Casimir bounds for Fe₇ as a sulfide-bridged vertex-sharing double cubane

Sites 1, 2, 3, 5, 6, 7 are Fe³⁺ (s = 5/2); site 4 is Fe²⁺ (s = 2). H = Σ J Sᵢ·Sⱼ over 12 bonds (model values, cm⁻¹):
J = 300 on 1–2, 1–3, 2–3, 5–6, 5–7, 6–7
J = 250 on 1–4, 2–4, 3–4, 4–5, 4–6, 4–7
Bound E₀, the lowest of its 233,280 energies, by splitting H into solvable pieces.

Bounds are rounded outwards (lower ones down, upper ones up). Gaps, the slack and its shares come from the printed numbers.

If H is a sum of pieces, E₀ is at least the sum of their lowest eigenvalues. S(A) sums the spins on the sites A, so S(A)² = Σ s(s+1) + 2Σ Sᵢ·Sⱼ. Two such spins of sizes a and b, coupled to c (written a ⊗ b → c), have S(A)·S(B) = [c(c+1) − a(a+1) − b(b+1)]/2. Images are under the 72 symmetries generated by (2 3), (6 7), (5 6), (1 2) and (1 5)(2 6)(3 7).

Minimizing each bond, E₀ ≥ −6×300×(5/2)×(5/2 + 1) − 6×250×2×(5/2 + 1) = −26250. That would need S₄·S(1,2,3,5,6,7) = −6×7 = −42, below its minimum −32.

A star is a site with some of its neighbours. A linear program shares the couplings among stars:
  100 S₄·S(1,2,3,5,6,7) ≥ −100×2×(15 + 1) = −3200
  150 S₁·S(2,3,4) ≥ −150×(5/2)×(7 + 1) = −3000; likewise S₂·S(1,3,4), S₃·S(1,2,4), S₅·S(4,6,7), S₆·S(4,5,7) and S₇·S(4,5,6)
Pairs in several pieces get their full J: 2×150 = 300 on 1–2; 150 + 100 = 250 on 1–4 (and pairs equivalent by symmetry). So E₀ ≥ −3200 − 6×3000 = −21200. No weights do better: ⟨Sᵢ·Sⱼ⟩ = −22/3 on 1–2, 1–3, 2–3, 5–6, 5–7, 6–7; −16/3 on 1–4, 2–4, 3–4, 4–5, 4–6, 4–7 obeys all such inequalities at this energy. But it makes S(1,2,3,4)² = 32.25 + 2×(−3×22/3 − 3×16/3) = −43.75, below its minimum 0.75.

Adding triangles and tetrahedra:
  125 S(1,2,3,4)² ≥ 125×(1/2)×(3/2) = 93.75; likewise S(4,5,6,7)²
  25 S(1,2,3)² ≥ 25×(1/2)×(3/2) = 18.75; likewise S(5,6,7)²
Pairs in several pieces get their full J: 250 + 50 = 300 on 1–2 (and pairs equivalent by symmetry). Subtract the squares' s(s+1) terms, 900×8.75 + 250×6 = 9375. So E₀ ≥ 2×93.75 + 2×18.75 − 9375 = −9150. Bicliques such as S(1,2)·S(3,4) gain nothing.

S(A)², S(B)² and S(A)·S(B) commute, so mixed pieces are solvable too, bonded or not:
  250 S₄·S(1,2,3,5,6,7) + 79 S(1,2,3,5,6,7)² is least at 2 ⊗ 3 → 1: 250×(−8) + 79×12 = −1052
  −158 S(1,2,3)·S(5,6,7) + 71 S(1,2,3)² + 71 S(5,6,7)² is least at 1/2 ⊗ 1/2 → 1: −158×0.25 + 71×0.75 + 71×0.75 = 67
Pairs in several pieces get their full J: 158 + 142 = 300 on 1–2; 158 − 158 = 0 on 1–5. Subtract the squares' s(s+1) terms, 900×8.75 = 7875. So E₀ ≥ −1052 + 67 − 7875 = −8860.

Any state's mean energy bounds E₀ from above. A collinear state with 2, 4, 5 down frustrates 1–3, 2–4, 4–5, 6–7 and gives −4×1875 − 4×1250 + 2×1250 + 2×1875 = −6250. In a coupled state Sᵢ acts as gᵢS(A) (projection theorem), with g = 1 at first. Joining A to B adds the energy K times the product S(A)·S(B), where K = Σ J gᵢgⱼ over the bonds between them:
  S₅ with S₇, 5/2 ⊗ 5/2 → 1: product (2 − 8.75 − 8.75)/2 = −7.75, K = 300, energy −2325; g scales by 1/2 and 1/2.
  S(5,7) with S₆, 1 ⊗ 5/2 → 3/2: product (3.75 − 2 − 8.75)/2 = −3.5, K = 2×300×(1/2) = 300, energy −1050; g scales by (2 − 3.5)/3.75 = −2/5 and 7/5.
  S₂ with S₃, 5/2 ⊗ 5/2 → 1: product (2 − 8.75 − 8.75)/2 = −7.75, K = 300, energy −2325; g scales by 1/2 and 1/2.
  S₁ with S(2,3), 5/2 ⊗ 1 → 3/2: product (3.75 − 8.75 − 2)/2 = −3.5, K = 2×300×(1/2) = 300, energy −1050; g scales by (8.75 − 3.5)/3.75 = 7/5 and −2/5.
  S(1,2,3) with S(5,6,7), 3/2 ⊗ 3/2 → 3: product (12 − 3.75 − 3.75)/2 = 2.25, K = 0, energy 0; g scales by 1/2 and 1/2.
  S(1,2,3,5,6,7) with S₄, 3 ⊗ 2 → 1: product (2 − 12 − 6)/2 = −8, K = 2×250×(7/10) + 4×250×(−1/10) = 250, energy −2000.
So E₀ ≤ −2×2325 − 2×1050 − 2000 = −8750, with S = 1.

method | certified E₀ | relative gap to −8750.0
12 bonds | ≥ −26250.0 | 200%
+ 81 stars | ≥ −21200.0 | 142%
+ 10 triangles and tetrahedra | ≥ −9150.0 | 4.6%
+ 6 bicliques | ≥ −9150.0 | 4.6%
2 pieces as above | ≥ −8860.0 | 1.3%
best mixed pieces found (<0.1 s) | ≥ −8855.9 | 1.2%
SDP, ⟨O†O⟩ ≥ 0 for O linear in the spins (3 moments, <0.1 s) | ≥ −9125.1 | 4.3%
SDP, O quadratic (19 moments, <0.1 s) | ≥ −8793.7 | 0.50%
collinear | ≤ −6250.0 | 29%
coupled | ≤ −8750.0 | 0
matrix-product state (12 multiplets kept, S = 1, 1 s) | ≤ −8749.99 | <0.001%

Uncertified ⟨Sᵢ·Sⱼ⟩, averaged over images, in the matrix-product state (coupled state in brackets): −3.75 (−3.75) on 1–2, −1.33 (−1.33) on 1–4. The last split's slack, −8750 + 8860 = 110, divides among its pieces by how far their means in that state (from unrounded correlations) exceed their minima:
piece | mean | minimum | share with images
−158 S(1,2,3)·S(5,6,7) + 71 S(1,2,3)² + 71 S(5,6,7)² | 177 | 67 | 100%
250 S₄·S(1,2,3,5,6,7) + 79 S(1,2,3,5,6,7)² | −1052 | −1052 | 0%